A four-state model of the kinetic energy of the nitronium ion, bounded by hand

The nitronium ion, NO₂⁺, is linear, in the order O–N–O along z. It has O–N = 1.12 Å. Take the Coulomb Hamiltonian Ĥ of 16 electrons (6 more are frozen) in 11 orbitals: 3σg² 2σu² 4σg² 1πu⁴ 3σu² 1πg⁴ of Hartree–Fock (RHF) in cc-pVDZ, and the lowest 3 of the 4 virtual combinations closest to the STO-3G space. A is the kinetic energy, ½Σp² over the 16 active electrons (in Eh).

Keep only the RHF determinant Φ and the normalized parts 1πg² → 2πu² of ĤΦ, 1πu → 2πu of AΦ and 1πu² → 2πu² of ĤΦ. In that order, rounding defines a finite model. With rows separated by semicolons, the energy above Φ's, in 0.01 Eh, is
H = [0, 33, 0, 28; 33, 134, −33, 15; 0, −33, 91, 1; 28, 15, 1, 157],
and A = 42.128 + 0.1B, with
B = [0, 0, 8, 0; 0, 19, 0, 0; 8, 0, 14, 10; 0, 0, 10, 28].
Enclose ⟨B⟩ in the lowest eigenvector ψ of H, whose eigenvalue is E₀. Bounds are rounded outwards.

The bounds on s² and 2sΔ, and the second proof's energy U, are rounded up before they are used. Widths and the percentage come from the printed numbers.

Without its first row and column, H has Gershgorin discs that start at 134 − 33 − 15 = 86, 91 − 33 − 1 = 57 and 157 − 15 − 1 = 141. By interlacing, its second eigenvalue is at least β = 57. The discs of B give −8 ≤ B ≤ 38. A trial vector with mean energy U and variance σ² is within an angle of ψ whose sine s obeys s² ≤ σ²/(σ² + (β − U)²). If B has mean b and variance Δ² in it, splitting ψ along and across it gives b − 2sΔ − s²(b + 8) ≤ ⟨B⟩ ≤ b + 2sΔ + s²(38 − b).

Φ itself has U = b = 0, σ² = 33² + 28² = 1873 and Δ² = 8² = 64. So s² ≤ 1873/(1873 + 57²) ≈ 0.366, 2sΔ ≤ 9.68, and ⟨B⟩ lies in [−13, 24].

First-order perturbation theory gives (1, −33/134, 0/91, −28/157), and 20 times that rounds to v = (20, −5, 0, −4). Then v·v = 441, Hv = (−277, −70, 161, −143) and Bv = (0, −95, 120, −112), so U = −4618/441 ≈ −10.4717, σ² = 127999/441 − U² ≈ 180.59, b = 923/441 ≈ 2.093 and Δ² = 35969/441 − b² ≈ 77.18. So s² ≤ 180.59/(180.59 + 67.472²) ≈ 0.0382, 2sΔ ≤ 3.44, and ⟨B⟩ lies in [−1.8, 7.0].

Correcting each entry but the first by its residual over H_ii − U gives (20, −5 + 122.4/144.5, −161/101.5, −4 + 184.9/167.5), and 5 times that rounds to v = (100, −21, −8, −14). Then v·v = 10701, Hv = (−1085, 540, −49, 279) and Bv = (−64, −399, 548, −472), so U = −123354/10701 ≈ −11.5273, σ² = 1549067/10701 − U² ≈ 11.880, b = 4203/10701 ≈ 0.393 and Δ² = 686385/10701 − b² ≈ 63.99. So s² ≤ 11.880/(11.880 + 68.527²) ≈ 0.00253, 2sΔ ≤ 0.805, and ⟨B⟩ lies in [−0.5, 1.3].

A second proof needs no gap. If H + λB − L is positive, its mean in ψ gives λ⟨B⟩ ≥ L − E₀ ≥ L − U, with U = −11.527 from the last v. Each L is just under the lowest eigenvalue of H + λB, found numerically, at the best of 12 round λ of each sign. For λ = 0.5 and L = −11.37 that matrix is [11.37, 33, 4, 28; 33, 154.87, −33, 15; 4, −33, 109.37, 6; 28, 15, 6, 182.37]. Eliminating from the last row up, exactly but shown rounded, leaves [7.071, 30.697, 3.0788; 30.697, 153.6362, −33.4935; 3.0788, −33.4935, 109.1726], then [6.9842, 31.6415; 31.6415, 143.3606], and finally 6.9842 − 31.6415²/143.3606 ≈ 0.0005. All pivots are positive, so ⟨B⟩ ≥ (−11.37 + 11.527)/0.5 = 0.314.

For λ = −0.5 and L = −12.035 that matrix is [12.035, 33, −4, 28; 33, 136.535, −33, 15; −4, −33, 96.035, −4; 28, 15, −4, 155.035]. Eliminating from the last row up, exactly but shown rounded, leaves [6.9781, 30.2909, −3.2776; 30.2909, 135.0837, −32.613; −3.2776, −32.613, 95.9318], then [6.8661, 29.1767; 29.1767, 123.9966], and finally 6.8661 − 29.1767²/123.9966 ≈ 0.0008. All pivots are positive, so ⟨B⟩ ≤ (−12.035 + 11.527)/(−0.5) = 1.016.

The second proof's interval is 2.6 times narrower than the first proof's best. Together they put ⟨B⟩ in [0.314, 1.016], and this model's ⟨A⟩ in [42.1594, 42.2296] Eh. Diagonalization (uncertified) gives E₀ = −11.594, a second eigenvalue of 74.3 against β = 57, and ⟨B⟩ = 0.659, of whose size the width is 107%. With all ¹Ag states of these orbitals, ⟨A⟩ would be 42.36; the bounds cover neither the truncation nor the rounding.